Weighted clusters for the SU(3) Heisenberg model on the face-centred cubic lattice

SU(3) spins, each with three colours, sit on the infinite face-centred cubic lattice. Its 3D cell has one site (A), and A(1,0,0) is A shifted by (1,0,0) cells. Each cell's six bonds are equivalent, with J = 1: A–A(1,0,0), A–A(0,1,0), A–A(0,0,1), A–A(1,−1,0), A–A(1,0,1), A–A(0,1,1).
H = Σ J Pᵢⱼ counts each bond once. Pᵢⱼ swaps two sites' colours. Bound the ground-state energy per site, e.

Bounds are rounded outwards (lower ones down, upper ones up), and a tiny safety margin can shift even round values. Unless stated otherwise, gaps and percentages come from the printed numbers.

Let p be the mean of ⟨P⟩ over the bonds. Then e = 6p. The contents of Young diagrams with at most three rows show 12p ≥ −2 on a twelve-arm star. Multiplying by 0.5 gives e ≥ −1.0000.

Any state bounds e from above. These repeat a unit along the given cell vectors, perhaps with commuting or disjoint gates on top, so that interval arithmetic can evaluate them on the infinite lattice.
optimized unit | repeated by | e ≤
four unentangled spins | (1,1,1) (1,0,2) (1,−1,−1) | 0.6667
one 8-site cluster | (2,0,0) (1,0,2) (1,−2,0) | 0.3992
one 10-site and one 6-site cluster joined by five 3-site gates | (3,−1,1) (1,1,3) (0,2,0) | 0.3030

For Anderson's cluster bound, spread one cell's total coupling, 6 for p, over the matching terms in a cluster, to make an operator W. Averaged over its symmetry copies, ⟨W⟩ = e in the ground state, so e ≥ λ for its lowest eigenvalue λ. The weights can be tuned, and other terms added with weights that cancel over equivalent places, since neither changes that average. These are five of 37 clusters tried with tuned weights, each the best trade-off of bound and simplicity in its size range, except II, picked as a weaker contrast:
I, a triangle with two of its 22 neighbours: A, A(1,0,0), A(0,0,−1), A(0,1,0), A(0,−1,−1)
II, a square with two of its 26 neighbours: A, A(1,0,0), A(1,1,1), A(0,1,1), A(0,1,0), A(1,0,1)
III, a triangle with one of its 22 neighbours and three further sites: A, A(1,0,0), A(0,0,−1), A(0,1,0), A(0,2,0), A(−1,2,0), A(0,2,1)
IV, A with eight of its twelve neighbours: A, A(−1,0,0), A(0,1,1), A(0,−1,−1), A(0,−1,0), A(0,0,1), A(−1,1,0), A(−1,0,−1), A(1,0,0)
V, a triangle with eight of its 22 neighbours: A, A(1,0,0), A(0,0,−1), A(0,1,0), A(0,−1,−1), A(1,−1,0), A(1,−1,−1), A(1,0,1), A(1,0,−1), A(1,1,0), A(1,1,1)

The table has certified lower bounds on e, with the number of free weights in brackets. The gap is from a row's best bound to the best trial state's energy, relative to 1.6970, that state's depth below the infinite-temperature energy 2.
cluster | sites | bonds | equal weights | tuned weights | added pair terms | added three-site terms | gap | seconds
I | 5 | 8 | −2.2501 | −1.8923 (4) | none free | −1.8727 (7) | 128% | 0.2
II | 6 | 12 | −3.0001 | none free | none free | none free | 195% | <0.1
III | 7 | 12 | −2.0001 | −1.5001 (1) | none free | −1.4625 (2) | 104% | 0.3
IV | 9 | 18 | −1.8571 | −1.1723 (6) | −1.1506 (11) | −0.9866 (32) | 76% | 2
V | 11 | 28 | −1.4847 | −0.9349 (15) | −0.9067 (26) | not run | 71% | 16
On V, tuned weights close 31% of the gap from −1.4847 and added pair terms 1.6%. The 5 sites of I beat the 6 of II by 1.1274.

Number the sites of V from 1 to 11. Each row's terms share its weight evenly.
for | terms | equal weight | mean in a ground state of that W | tuned weight
p | 1–2, 2–3 | 3/7 | 0.063 | 1.0451
p | 1–3 | 3/14 | −0.581 | 0.1245
p | 1–4, 3–4 | 3/7 | −0.554 | 0.2482
p | 1–5, 3–5 | 3/7 | −0.052 | 0.0354
p | 1–6, 3–7 | 3/7 | −0.146 | 0.3046
p | 1–8, 3–9 | 3/7 | −0.093 | 0.3069
p | 2–4 | 3/14 | 0.518 | 0.5193
p | 2–6, 2–7 | 3/7 | 0.078 | 0.8554
p | 2–8, 2–9 | 3/7 | −0.371 | 0.8557
p | 2–10, 2–11 | 3/7 | −0.318 | 0.8576
p | 4–10, 4–11 | 3/7 | −0.328 | 0.2963
p | 5–6, 5–7 | 3/7 | −0.753 | −0.001
p | 6–7 | 3/14 | −0.631 | 0.0621
p | 6–8, 7–9 | 3/7 | −0.023 | 0.2463
p | 8–11, 9–10 | 3/7 | −0.547 | 0.1245
p | 10–11 | 3/14 | −0.145 | 0.1191
Equal weights let p be −0.753 on 5–6 but 0.518 on the equivalent 2–4. Tuning gives these two terms the weights −0.00050 and 0.52, and both means become −0.156 in a mixture of the tuned W's lowest states. For the Young diagrams [5,4,2], [4,4,3], [5,5,1], [6,4,1], [5,3,3], W's lowest levels are −0.9349, −0.9349, −0.9245, −0.9117, −0.8796, and no other sector goes below the least of them. With these rounded weights, interval Cholesky factorization proves W ≥ −0.9350, so e ≥ −0.9350. The table's −0.9349 comes from a separate certificate, with the weights tuned to seven decimals.

That optimum still tells apart operators that the lattice makes equivalent. Added terms equalize the sets (a) and (b) in turn, each the best of up to four tried, using ten of the eleven further free weights.
set | added terms | mean just before its turn | weight
(a) | P on 1–9, 3–8 | 0.521 | 0.01
(a) | P on 1–10, 3–11 | 0.514 | 0.037
(a) | P on 4–5 | −0.002 | −0.018
(a) | P on 4–6, 4–7 | 0.519 | 0.056
(a) | P on 5–8, 5–9 | −0.136 | −0.138
(a) | P on 6–9, 7–8 | 0.524 | 0.026
(a) | P on 6–11, 7–10 | 0.518 | 0.025
(a) | P on 8–10, 9–11 | 0.523 | 0.002
(b) | P on 1–7, 3–6 | 0.691 | 0.05
(b) | P on 1–11, 3–10 | 0.677 | 0.031
(b) | P on 2–5 | 0.613 | −0.113
(b) | P on 4–8, 4–9 | 0.689 | 0.032
The 16 earlier weights are now 1.039, 0.132, 0.281, 0.049, 0.274, 0.283, 0.525, 0.842, 0.896, 0.849, 0.283, 0.024, 0.069, 0.227, 0.119, 0.108. With this rounding, W ≥ −0.9072, so e ≥ −0.9072, a gain of 0.0278. With unrounded weights, the two steps bring 86% and 14% of the gain. The table's −0.9067 comes from a separate certificate, with all 26 free weights tuned to seven decimals.

The best lower bound is the table's entry for V with added pair terms, whose certificate isn't printed. So −0.9067 ≤ e ≤ 0.3030, which is 0.3637 to 1.5734 below the unentangled state's 0.6667.